Bounding an observable with 2-RDM conditions: 6 electrons in 5 orbitals of carbonyl fluoride with its C–F4 bond stretched to 1.50 Å

Carbonyl fluoride (CF₂O, SMILES O=C(F)F, with its heavy atoms numbered from the left), with its C–F4 bond stretched from 1.32 to 1.50 Å. Bond lengths in Å: O–C 1.16. We keep 6 electrons in 5 atom-centred combinations of RHF/6-31G orbitals, and freeze the other 26. They are 1 = sp(C→F4), 2 = sp(F4→C), 3 = sp(O), 4 = p(O), 5 = p(C).

H = Σ h_pq E_pq + ½ Σ (pq|rs)(E_pq E_rs − δ_qr E_ps), where E_pq = a_p†a_q + b_p†b_q, and a and b annihilate up and down electrons. Our bounds are for this finite model, defined by these rounded integrals, with h_pq = h_qp, (pq|rs) = (qp|rs) = (rs|pq) and all others zero. All energies are in millihartree.
h11 = −2608, h22 = −2639, h33 = −3424, h44 = −3130, h55 = −2397, h12 = −380, h13 = 49, h23 = −4, h45 = −165
(11|11) = 745, (11|22) = 490, (11|33) = 337, (11|44) = 370, (11|55) = 603, (22|22) = 1048, (22|33) = 224, (22|44) = 246, (22|55) = 375, (33|33) = 891, (33|44) = 756, (33|55) = 331, (44|44) = 822, (44|55) = 378, (55|55) = 650
(12|12) = 15, (13|13) = 11, (14|14) = 3, (15|15) = 61, (23|23) = 2, (24|24) = 1, (25|25) = 2, (34|34) = 116, (35|35) = 4, (45|45) = 5
(11|12) = 34, (11|13) = −2, (11|23) = −2, (11|45) = −7, (22|12) = 6, (22|13) = −3, (22|23) = −5, (22|45) = −11, (33|12) = −17, (33|13) = 5, (33|23) = 2, (33|45) = −13, (44|12) = −15, (44|13) = −1, (44|23) = 1, (44|45) = −6, (55|12) = 10, (55|13) = 1, (55|23) = −4, (55|45) = 1
(12|13) = −1, (13|23) = −5, (14|15) = −4, (14|24) = −1, (14|34) = −5, (14|35) = 1, (15|24) = 1, (15|25) = 2, (15|34) = 5, (15|35) = −7, (24|25) = −1, (24|34) = 1, (25|34) = 1, (25|35) = −1, (34|35) = −9

We want two-sided bounds on A = n1, the number of electrons in sp(C→F4), in the lowest singlet. Which conditions matter for it? The variational 2-RDM (two-electron reduced density matrix) lower bound, or bootstrap, is a semidefinite program. Its unknowns are the one- and two-body moments (expectation values), and it minimizes ⟨H⟩ under conditions that the true state meets. The moments that it finds, the minimizer, need not be those of any state. They can be taken real, and averaged over spin rotations and the changes of orbitals' signs that leave H unchanged. We start with the sum rules ⟨N⟩ = 6, ⟨E_pq N⟩ = 6⟨E_pq⟩ and ⟨S²⟩ = 0, and with ⟨O†O⟩ ≥ 0 for every O that removes two electrons (the P condition), adds two (Q) or moves one (G). To bound A, we minimize ⟨A⟩ or ⟨−A⟩ instead, with the ceiling ⟨H⟩ ≤ −12114.88, which is just above the energy of the trial state. At each step we try further conditions, going on to larger ones, up to a limit, if none gains much. We shortlist them by their results, and from that list keep the cheapest that narrows the range at least three quarters as much as the best. Tables also give the gain in the energy bound.

For orbital 1, say, α1 = a1†a1, β1 = b1†b1, α1′ = 1 − α1, n1 = E11, m1 = 2 − n1, q1 = n1 − 1, S1 is its spin, and s1 projects on single occupation. A configuration lists the number of electrons in each orbital. We compare with a trial state, here the lowest singlet eigenvector, at −12114.889. Its main configurations, with their weights rounded down, are 11211 32.4%, 02211 24.3%, 11220 18.0%, 02220 12.2%, 20211 3.9%, 11202 2.9%. Numbers are computed in floating point unless they are called proved. Proved bounds are rounded outwards. Unproved energies and gains can be off by 1 in their last digit, as we round them so that they add up. Working uses the printed numbers, an expectation value given without working uses the unrounded moments, and a 0 may be a small number rounded.

The trial state has ⟨A⟩ = 0.6790. Adding λA to H, made Hermitian, would change its energy by λ⟨A⟩ − ½χλ² to second order, with χ = 0.703 per hartree. So actual states with a small extra energy g can shift ⟨A⟩ by about √(2χg). P, Q and G bound the energy by −12116.469, which is g = 1.589 below the ceiling, and that suggests a range of ±0.0473. Diagonalizing H + λA for all λ shows that actual singlet states within that g shift it by −0.0471 and +0.0474 at most.

Step 1. The range is 0.6332 to 0.7276, a width of 0.0944. We always look at the end that is further from the trial state's value. Here that is the upper end, the minimizer of ⟨−A⟩. We show a few of the moments, rounded, in units of 10⁻⁵. We mostly pick ones that differ a lot from the trial state's, or that A or a test below depends on.
moment | meaning | trial state | minimizer
n1 | electrons in sp(C→F4) | 67896 | 72757
q1 | excess electrons in sp(C→F4) | −32104 | −27243
q2 | excess electrons in sp(F4→C) | 32644 | 27832
s2 | sp(F4→C) singly occupied | 53696 | 56188
q1q5 | excess electrons in sp(C→F4) times excess electrons in p(C) | 7419 | 5819
S1·S5 | spin correlation of sp(C→F4) and p(C) | 1311 | 2169
E21 | an electron from sp(C→F4) to sp(F4→C) | 91874 | 93052
Against the trial state, the minimizer changes the terms of H that move no electrons by +8.10. Among the others, it saves most on moving an electron from sp(C→F4) to sp(F4→C) (−8.55).

In the first two steps we search separately for broken equations ⟨[H, E_pq]⟩ = 0, and may reserve a numbered test for one of them, even if other kinds of test promise more. To find the other numbered tests, we scan thousands of simple inequalities at the minimizer, and pick a few that it breaks, favouring short ones with a large estimated gain. For contrast, we sometimes add one that it meets.

(1) An eigenstate's energy doesn't change to first order when sp(C→F4) is rotated into sp(F4→C), so ⟨[H, E21]⟩ = 0. We write out the commutator's largest terms, with the moments as plain numbers, and add the others last.
⟨[H, E21]⟩ = ⟨−825 E21 + 528 E21n2 + 225 E21m1 + 394.5 q2 − 394.5 q1 − 228 E21q5 − 124 E21q4 + …⟩ = −825(0.93052) + 528(0.6323) + 225(0.62959) + 394.5(0.27832) − 394.5(−0.27243) − 228(−0.26669) − 124(0.26726) + (−14.967) ≈ −62.198, which is impossible.

(2) X = q1 + q2, the electrons in sp(C→F4) and sp(F4→C) less 2, takes integer values, so X² ≥ X.
⟨X⟩ = ⟨q1 + q2⟩ = −27243 + 27832 = 589
⟨X²⟩ = ⟨2 − s1 − s2 + 2 q1q2⟩ = 200000 − 56278 − 56188 + 2(−43482) = 570
⟨½X(X − 1)⟩ = ½(570) − ½(589) = −9.5, which is impossible. The trial state gives 17.9.

Erdahl's T1 condition is ⟨O†O + OO†⟩ ≥ 0 for any sum O of products of three annihilators. The three-body terms cancel.
(3) This tests the amplitude for moving two electrons from sp(C→F4) and p(O) to sp(F4→C) and p(C) with the T1 operators u = b1a4a5, v = a1a4b5 and w = a2a5b5, writing (u,v) for ⟨u†v + vu†⟩.
(u,u) = ⟨β1α4α5 + β1′α4′α5′⟩ = ⟨1 − β1 − α4 − α5 + β1α4 + β1α5 + α4α5⟩ = 35
(v,v) = ⟨α1α4β5 + α1′α4′β5′⟩ = ⟨1 − α1 − α4 − β5 + α1α4 + α1β5 + α4β5⟩ = 29002
(w,w) = ⟨α2α5β5 + α2′α5′β5′⟩ = ⟨1 − α2 − α5 − β5 + α2α5 + α2β5 + α5β5⟩ = 16536
(u,v) = ⟨−a1†b5†b1a5⟩ = 1446
(u,w) = ⟨a2†b5†b1a4⟩ = 766
(v,w) = ⟨a2†a5†a4a1⟩ = 21510
For O = 4u − v + w, (O,O) = 16(35) + 29002 + 16536 − 8(1446) + 8(766) − 2(21510) = −2362, which is impossible. The trial state gives 1264.

T2 is like T1, but for products of a creator followed by two annihilators. T2′ extends T2 by letting each of its two squares add its own single annihilators, on any of the same orbitals, to O. Braces limit O to some orbitals. Three sets in braces give the orbitals for each of O's three factors. We can ask that a few orbitals have a positive reduced density matrix, with only the electron numbers and spins that the other orbitals can complete. Its higher moments are new unknowns, shared with any other condition on those orbitals. The Brillouin conditions are ⟨[H, E_pq]⟩ = 0, which holds in any eigenstate.
A condition's cost is its number of Lagrange multipliers: one for an equation or inequality, and r(r + 1)/2 for each spin block with r rows, which makes 1000 for P, Q and G.
To search for good orbitals for a type of condition, we estimate the gains of many choices for the end that we look at, solve with up to three of the most promising, and list the best for that end. Other candidates may just take the orbitals of a numbered test. In all we solve with 16 conditions, and list 9.
condition | cost | energy gain | least ⟨A⟩ | greatest ⟨A⟩ | width
(1) alone | 1 | 0.000 | 0.6698 | 0.6919 | 0.0221
(3) alone | 1 | 0.291 | 0.6361 | 0.7222 | 0.0861
Brillouin conditions | 10 | 0.000 | 0.6711 | 0.6906 | 0.0195
density matrix of {1,2} | 15 | 0.017 | 0.6334 | 0.7273 | 0.0939
T1 on {1,2,3} | 37 | 0.154 | 0.6355 | 0.7253 | 0.0898
T1 on {1,5}{2,4}{1,4,5} | 115 | 0.860 | 0.6477 | 0.7118 | 0.0641
(3) for every choice of orbitals | 120 | 0.295 | 0.6361 | 0.7222 | 0.0861
T2′ on {4}†{1,2}{1,3} | 126 | 0.501 | 0.6415 | 0.7197 | 0.0782
T2 on {4,5}†{1,2}{1,3} | 126 | 0.968 | 0.6506 | 0.7098 | 0.0592
The Brillouin conditions close 0% of the energy gap, but 79% of the range. We keep (1) alone.

Step 2. We look at the upper end, the minimizer of ⟨−A⟩. The unit is now 10⁻⁴.
moment | meaning | trial state | minimizer
n1 | electrons in sp(C→F4) | 6790 | 6919
s4 | p(O) singly occupied | 6097 | 6009
S1·S5 | spin correlation of sp(C→F4) and p(C) | 131 | 245
S2·S4 | spin correlation of sp(F4→C) and p(O) | 129 | 243
E13 | an electron from sp(O) to sp(C→F4) | −831 | −997

(4) An eigenstate's energy doesn't change to first order when sp(O) is rotated into sp(C→F4), so ⟨[H, E13]⟩ = 0.
⟨[H, E13]⟩ = ⟨57 + 436 E13 − 368 E23 − 57 q1 + 386 E13n1 + 266 E13q2 − 386 E13q4 + …⟩ = 57 + 436(−0.0997) − 368(0.0697) − 57(−0.3081) + 386(−0.042) + 266(−0.0568) − 386(−0.0367) + (−4.06) ≈ −15.77, which is impossible.

(5) This tests the amplitude for moving two electrons from sp(C→F4) and p(O) to sp(F4→C) and p(C) with the T2 operators u = b4†a4a5, v = b1†a1a5 and w = b2†a1a4.
(u,u) = ⟨α4β4′α5 + α4′β4α5′⟩ = ⟨β4 − α4β4 + α4α5 − β4α5⟩ = 6462 − 3457 + 8 − 3010 = 3
(v,v) = ⟨α1β1′α5 + α1′β1α5′⟩ = ⟨β1 − α1β1 + α1α5 − β1α5⟩ = 3459 − 641 + 1265 − 1101 = 2982
(w,w) = ⟨α1β2′α4 + α1′β2α4′⟩ = ⟨β2 − α1β2 + α1α4 − β2α4⟩ = 6581 − 2835 + 2197 − 4131 = 1812
(u,v) = ⟨−a1†b4†b1a4⟩ = −165
(u,w) = ⟨a5†b2†b4a1⟩ = 82
(v,w) = ⟨−a5†b2†b1a4⟩ = −2186
For O = 7u + v + w, (O,O) = 49(3) + 2982 + 1812 + 14(−165) + 14(82) + 2(−2186) = −593, which is impossible. The trial state gives 56.

Doublet or quartet limits O to that spin. The stability condition is ⟨[O†, [H, O]]⟩ ≥ 0 for every combination O of the E_pq, which keeps N and S and so can't lower the energy.
We solve with 15 conditions, and list 9.
condition | cost | energy gain | least ⟨A⟩ | greatest ⟨A⟩ | width
(4) alone | 1 | 0.000 | 0.6702 | 0.6912 | 0.0210
(5) alone | 1 | 0.599 | 0.6714 | 0.6897 | 0.0183
Brillouin conditions | 10 | 0.000 | 0.6711 | 0.6906 | 0.0195
doublet T2 on {4,5}†{1,2}{1,2} | 36 | 0.976 | 0.6729 | 0.6871 | 0.0142
T1 on {2,4,5} | 37 | 0.059 | 0.6698 | 0.6913 | 0.0215
T2 on {4,5}†{1,2}{1,2} | 39 | 0.976 | 0.6729 | 0.6871 | 0.0142
(5) for every choice of orbitals | 120 | 0.744 | 0.6717 | 0.6886 | 0.0169
quartet T2 on {2,4,5}†{1,4,5}{2,4,5} | 171 | 1.059 | 0.6734 | 0.6863 | 0.0129
stability condition | 325 | 0.000 | 0.6698 | 0.6919 | 0.0221
The Brillouin conditions close 0% of the energy gap, and 12% of the range. We keep doublet T2 on {4,5}†{1,2}{1,2}.

Step 3. We look at the upper end, the minimizer of ⟨−A⟩.
moment | meaning | trial state | minimizer
n1 | electrons in sp(C→F4) | 6790 | 6871
s2 | sp(F4→C) singly occupied | 5370 | 5514
s5 | p(C) singly occupied | 6097 | 6024
S1·S2 | spin correlation of sp(C→F4) and sp(F4→C) | −4003 | −4102
E13 | an electron from sp(O) to sp(C→F4) | −831 | −961

(6) This tests the amplitude for moving two electrons from sp(C→F4) and p(O) to sp(F4→C) and p(C) with the T2 operators u = b5†a4a5, v = b1†a1a4 and w = b1†a2a5.
(u,u) = ⟨α4α5β5′ + α4′α5′β5⟩ = ⟨β5 + α4α5 − α4β5 − α5β5⟩ = 3572 + 8 − 3020 − 560 = 0
(v,v) = ⟨α1β1′α4 + α1′β1α4′⟩ = ⟨β1 − α1β1 + α1α4 − β1α4⟩ = 3435 − 680 + 2196 − 2296 = 2655
(w,w) = ⟨β1′α2α5 + β1α2′α5′⟩ = ⟨β1 − β1α2 − β1α5 + α2α5⟩ = 3435 − 2777 − 1138 + 2345 = 1865
(u,v) = ⟨a1†b5†b1a5⟩ = −99
(u,w) = ⟨−a2†b5†b1a4⟩ = −54
(v,w) = ⟨a2†a5†a4a1⟩ = 2118
For O = 8u + v − w, (O,O) = 64(0) + 2655 + 1865 + 16(−99) − 16(−54) − 2(2118) = −436, which is impossible. The trial state gives 52.

A triangle inequality says that the probabilities of an occupation pattern on three spin orbitals and of its opposite have a nonnegative sum.
We solve with 13 conditions, and list 7.
condition | cost | energy gain | least ⟨A⟩ | greatest ⟨A⟩ | width
Brillouin conditions | 10 | 0.001 | 0.6735 | 0.6862 | 0.0127
quartet T2 on {1,2,4} | 45 | 0.025 | 0.6729 | 0.6867 | 0.0138
(6) for every choice of orbitals | 120 | 0.061 | 0.6732 | 0.6864 | 0.0132
density matrices of {1,2,4} and {1,2,5} | 182 | 0.244 | 0.6737 | 0.6841 | 0.0104
T1 on {1,2,4,5} | 220 | 0.180 | 0.6737 | 0.6853 | 0.0116
all triangle inequalities | 240 | 0.000 | 0.6729 | 0.6871 | 0.0142
T2′ on {2,5}†{1,5}{1,2,5} | 274 | 0.057 | 0.6729 | 0.6862 | 0.0133
We keep the density matrices of {1,2,4} and {1,2,5}.

Step 4. We look at the lower end, the minimizer of ⟨A⟩. The unit is now 10⁻⁵.
moment | meaning | trial state | minimizer
n1 | electrons in sp(C→F4) | 67896 | 67366
q4 | excess electrons in p(O) | 27501 | 26381
q5 | excess electrons in p(C) | −27379 | −26199
S4·S5 | spin correlation of p(O) and p(C) | −45649 | −46139
E21 | an electron from sp(C→F4) to sp(F4→C) | 91874 | 92261

(7) The spin of p(O) can couple to p(C) only while that holds one electron, and S4·S5 is −¾ in a singlet and ¼ in a triplet. So S4·S5 ≥ −¾ s5.
⟨¾ s5 + S4·S5⟩ = ¾(61560) + (−46139) = 31, so it holds. The trial state gives 76.

(8) This tests the amplitude for moving two electrons from sp(C→F4) and p(O) to sp(F4→C) and p(C) with the T1 operators u = b1a4a5, v = a2a5b5 and w = a1a4b5.
(u,u) = ⟨β1α4α5 + β1′α4′α5′⟩ = ⟨1 − β1 − α4 − α5 + β1α4 + β1α5 + α4α5⟩ = 37
(v,v) = ⟨α2α5β5 + α2′α5′β5′⟩ = ⟨1 − α2 − α5 − β5 + α2α5 + α2β5 + α5β5⟩ = 15651
(w,w) = ⟨α1α4β5 + α1′α4′β5′⟩ = ⟨1 − α1 − α4 − β5 + α1α4 + α1β5 + α4β5⟩ = 29925
(u,v) = ⟨a2†b5†b1a4⟩ = 492
(u,w) = ⟨−a1†b5†b1a5⟩ = 853
(v,w) = ⟨a2†a5†a4a1⟩ = 21326
For O = 19u + 5v − 4w, (O,O) = 361(37) + 25(15651) + 16(29925) + 190(492) − 152(853) − 40(21326) = −5784, which is impossible. The trial state gives 10168.

(9) This tests the amplitude for moving two electrons from sp(C→F4) and p(O) to sp(F4→C) and p(C) with the T2 operators u = b5†a2a5, v = b4†a2a4 and w = b5†a1a4.
(u,u) = ⟨α2α5β5′ + α2′α5′β5⟩ = ⟨β5 + α2α5 − α2β5 − α5β5⟩ = 29918
(v,v) = ⟨α2α4β4′ + α2′α4′β4⟩ = ⟨β4 + α2α4 − α2β4 − α4β4⟩ = 31619
(w,w) = ⟨α1α4β5′ + α1′α4′β5⟩ = ⟨β5 + α1α4 − α1β5 − α4β5⟩ = 15704
(u,v) = ⟨−a4†b5†b4a5⟩ = −30759
(u,w) = ⟨a2†a5†a4a1⟩ = 21326
(v,w) = ⟨−a2†b5†b4a1⟩ = −21818
For O = 9u + 8v − w, (O,O) = 81(29918) + 64(31619) + 15704 + 144(−30759) − 18(21326) − 16(−21818) = −1398, which is impossible. The trial state gives 826.

We solve with 10 conditions, and list 7.
condition | cost | energy gain | least ⟨A⟩ | greatest ⟨A⟩ | width
(9) alone | 1 | 0.024 | 0.6739 | 0.6840 | 0.0101
(8) with any coefficients | 6 | 0.009 | 0.6738 | 0.6841 | 0.0103
Brillouin conditions | 10 | 0.000 | 0.6742 | 0.6835 | 0.0093
density matrix of {1,2,3} | 91 | 0.193 | 0.6755 | 0.6828 | 0.0073
density matrices of {1,2,3}, {1,4,5} and {2,4,5} | 273 | 0.263 | 0.6763 | 0.6819 | 0.0056
T1 on {1,2}{1,2,5}{2,3,4,5} | 328 | 0.144 | 0.6750 | 0.6833 | 0.0083
T2 on {1,5}†{1,5}{2,3,4} | 378 | 0.075 | 0.6744 | 0.6838 | 0.0094
We keep the density matrices of {1,2,3}, {1,4,5} and {2,4,5}.

For comparison, we add whole conditions to P, Q and G in place of ours.
condition | cost | energy gap | width | width with the Brillouin conditions too
all of T1 | 875 | 0.136 | 0.0286 | 0.0059
all of T2′ | 10455 | 0.007 | 0.0096 | 0.0020

For the conditions that we kept, the Lagrange multipliers write A and −A as constants plus terms with nonnegative expectation values (sum-of-squares certificates, too long to print). Rounding them and the trial state, checking in exact arithmetic and rounding the result outwards proves 0.6762 ≤ ⟨A⟩ ≤ 0.6820.